Bosons with frustrated hopping on the square lattice with diagonals at fixed chemical potential: moment bootstrap

Each site of the infinite square lattice with diagonals (both diagonals of every square are bonds) holds any number of bosons, n = b†b. A site has 4 side bonds and 4 diagonal bonds.
H = Σ_side (b_i†b_j + h.c.) + Σ_diagonal (b_i†b_j + h.c.) + 6 Σ n_i(n_i − 1) − 4 Σ n_i.
Bound e, the lowest energy per site over all particle numbers.

Bounds and proved ranges are rounded outwards (lower ends down, upper ends up). Gaps come from the rounded bounds.

For a first lower bound, dropping (b_i + b_j)†(b_i + b_j) ≥ 0 from every bond leaves 6n(n − 1) − 12n on each site. For n = 0, 1, 2, … this convex function starts 0, −12, −12, 0, so e ≥ −12.

Trial states give the upper bounds −4.80 from a mean-field product with ⟨n⟩ = 1.01 and |⟨b⟩| = 0.80; −4.88 from a product of clusters of 4 sites.

The bootstrap works with the moments of a large periodic lattice's ground state, which stays a ground state when averaged over the space group, complex conjugation and the global phase. Let 1 be a neighbour of site 0 across a side bond and 2 be a neighbour across a diagonal bond, and average over the choices. Then
e = −4⟨n⟩ + 6⟨b†²b²⟩ + 4⟨b₀†b₁⟩ + 4⟨b₀†b₂⟩.
Minimizing this under constraints that the ground state obeys gives a lower bound. For any operators O, the matrix ⟨O†O′⟩ is positive (positivity), and ⟨[H, O]⟩ = 0 (stationarity). As no O can lower the energy, the matrix G(O, O′) = ½⟨O†[H, O′] + O′†[H, O]⟩ is positive too (stability). For example,
G(b, b) = 4⟨n⟩ − 12⟨b†²b²⟩ − 4⟨b₀†b₁⟩ − 4⟨b₀†b₂⟩
G(b†, b†) = −4 + 20⟨n⟩ + 12⟨b†²b²⟩ + 4⟨b₀†b₁⟩ + 4⟨b₀†b₂⟩
G(n, n) = −4⟨b₀†b₁⟩ − 4⟨b₀†b₂⟩
G(b², b²) = −4⟨b†²b²⟩ − 24⟨b†³b³⟩ − 8⟨b₀†²b₀b₁⟩ − 8⟨b₀†²b₀b₂⟩
G(b†b², b†b²) = −8⟨b†²b²⟩ − 32⟨b†³b³⟩ − 12⟨b†⁴b⁴⟩ − 8⟨b₀†²b₀b₁⟩ − 8⟨b₀†²b₀b₂⟩ − 4⟨b₀†³b₀²b₁⟩ − 4⟨b₀†³b₀²b₂⟩
G(b†², b†²) = 8 + 160⟨n⟩ + 148⟨b†²b²⟩ + 24⟨b†³b³⟩ + 16⟨b₀†b₁⟩ + 16⟨b₀†b₂⟩ + 8⟨b₀†²b₀b₁⟩ + 8⟨b₀†²b₀b₂⟩
G(b, b†b²) = −8⟨b†²b²⟩ − 12⟨b†³b³⟩ − 4⟨b₀†²b₀b₁⟩ − 4⟨b₀†²b₀b₂⟩

The first rung is positivity for the operators 1, b₀², b₀³, and b, b† and n on site 0 and its 8 neighbours. Later rungs add stationarity and stability, which grow with the moments in use, and these groups of operators with their adjoints (not counting any that the first rung has):
hops (16 operators): b_i†b_j, n_j on bonds at site 0
far (32 operators): b within two steps
cubics (82 operators): b_i, n_i b_i, n_i b_j, b_i†b_j² on the hops' bonds
pairs (33 operators): b_i², b_i b_j there
quartics (49 operators): b_i†²b_i², b_i†²b_i b_j, n_i n_j there
integers: ⟨O†(n₀ − m)(n₀ − m − 1)O′⟩ is positive, for m = 0…3 and O of degree 2 or less
Each dual certificate is checked in interval arithmetic. Its residual is controlled by a priori bounds ⟨b†ᵏbᵏ⟩ ≤ 2.0, 2.0, 1.9, 2.3, … for k = 1, 2, …, which follow from G(bᵏ, bᵏ) ≥ 0.

Each row keeps the earlier constraints. Where there was a choice, the first column shows the gap that each candidate would leave, and the best was taken. Gaps to −4.88 are relative to the size of the best trial state's hopping energy, which is 2.59.
gap if added | added | moments | largest matrix | e ≥ | gap | seconds (other candidates excluded)
– | first rung | 13 | 10 | −8.17 | 127% | 0.03
– | stationarity and stability | 22 | 10 | −8.17 | 127% | 0.03
hops 41%, far 127%, cubics 45%, pairs 127%, quartics 103%, integers 121% | hops | 165 | 26 | −5.94 | 41% | 0.2
far 41%, cubics 30%, pairs 36%, quartics 26%, integers 41% | quartics | 446 | 75 | −5.56 | 26% | 0.7
far 26%, cubics 23%, pairs 26%, integers 25% | cubics | 1184 | 75 | −5.48 | 23% | 10
far 19%, pairs 23%, integers 23% | far | 1524 | 75 | −5.38 | 19% | 23
pairs 19%, integers 19% | integers | 1524 | 75 | −5.37 | 19% | 17
– | pairs | 1524 | 75 | −5.37 | 19% | 23
The last rung has 128 stationarity equations. Its gap is 37% without stability, 30%* without quartics, 25% without hops, 25% without cubics, 23% without far and still 19% without any one of integers, stationarity or pairs. An asterisk means that the solver stalled short of the optimum, and the entry is the best that was certified with those constraints or some of them.

Some optimal moments of the first and last rungs follow. They are uncertified, and quantities at an optimum use their unrounded values. Extremizing a moment on the last rung, with the energy held below the best trial state's, proves a range for it. A dash marks a first-rung moment that isn't in e, or a range that wasn't calculated.
moment | first rung | last rung | proved range
⟨n⟩ | 1.17 | 1.03 | 0.86 to 1.17
⟨b†²b²⟩ | 0.19 | 0.26 | 0.05 to 0.45
⟨b₀†b₁⟩ | 0.00 | −0.07 | −0.25 to 0.05
⟨b₀†b₂⟩ | −1.167 | −0.635 | –
⟨n₀n₁⟩ | – | 1.051 | –
⟨b†³b³⟩ | – | 0.017 | –
At the last optimum, G(b, b†b²)² ≤ G(b, b) G(b†b², b†b²) reads 0.581² ≤ 3.82 × 0.969. The bounds leave open whether the density is exactly 1. In all, −5.37 ≤ e ≤ −4.88. Fitted to the last rung's moments, the operator A ≈ b₀ + 1.64n₀b₀ + 0.53 Σ_side b_j + 0.43 Σ_diagonal b_j − 0.13n₀ Σ_side b_j − 0.086n₀ Σ_diagonal b_j + 0.15 Σ_side n_j b_j + 0.22 Σ_diagonal n_j b_j has ⟨A†A⟩ = 0.0054 before rounding, against 1.0 for its first term alone, so its square is a nearly tight constraint.

With stationarity, stability, hops, quartics and cubics added, at other chemical potentials:
coefficient of Σ n | e ≥ | trial state's e | ⟨n⟩
2 | −0.64 | −0.40 | 0.22 to 0.67
−1 | −2.73 | −2.18 | 0.57 to 1.04
−7 | −8.89 | −8.26 | 0.98 to 1.52
−10 | −13.16 | −12.39 | 1.24 to 1.80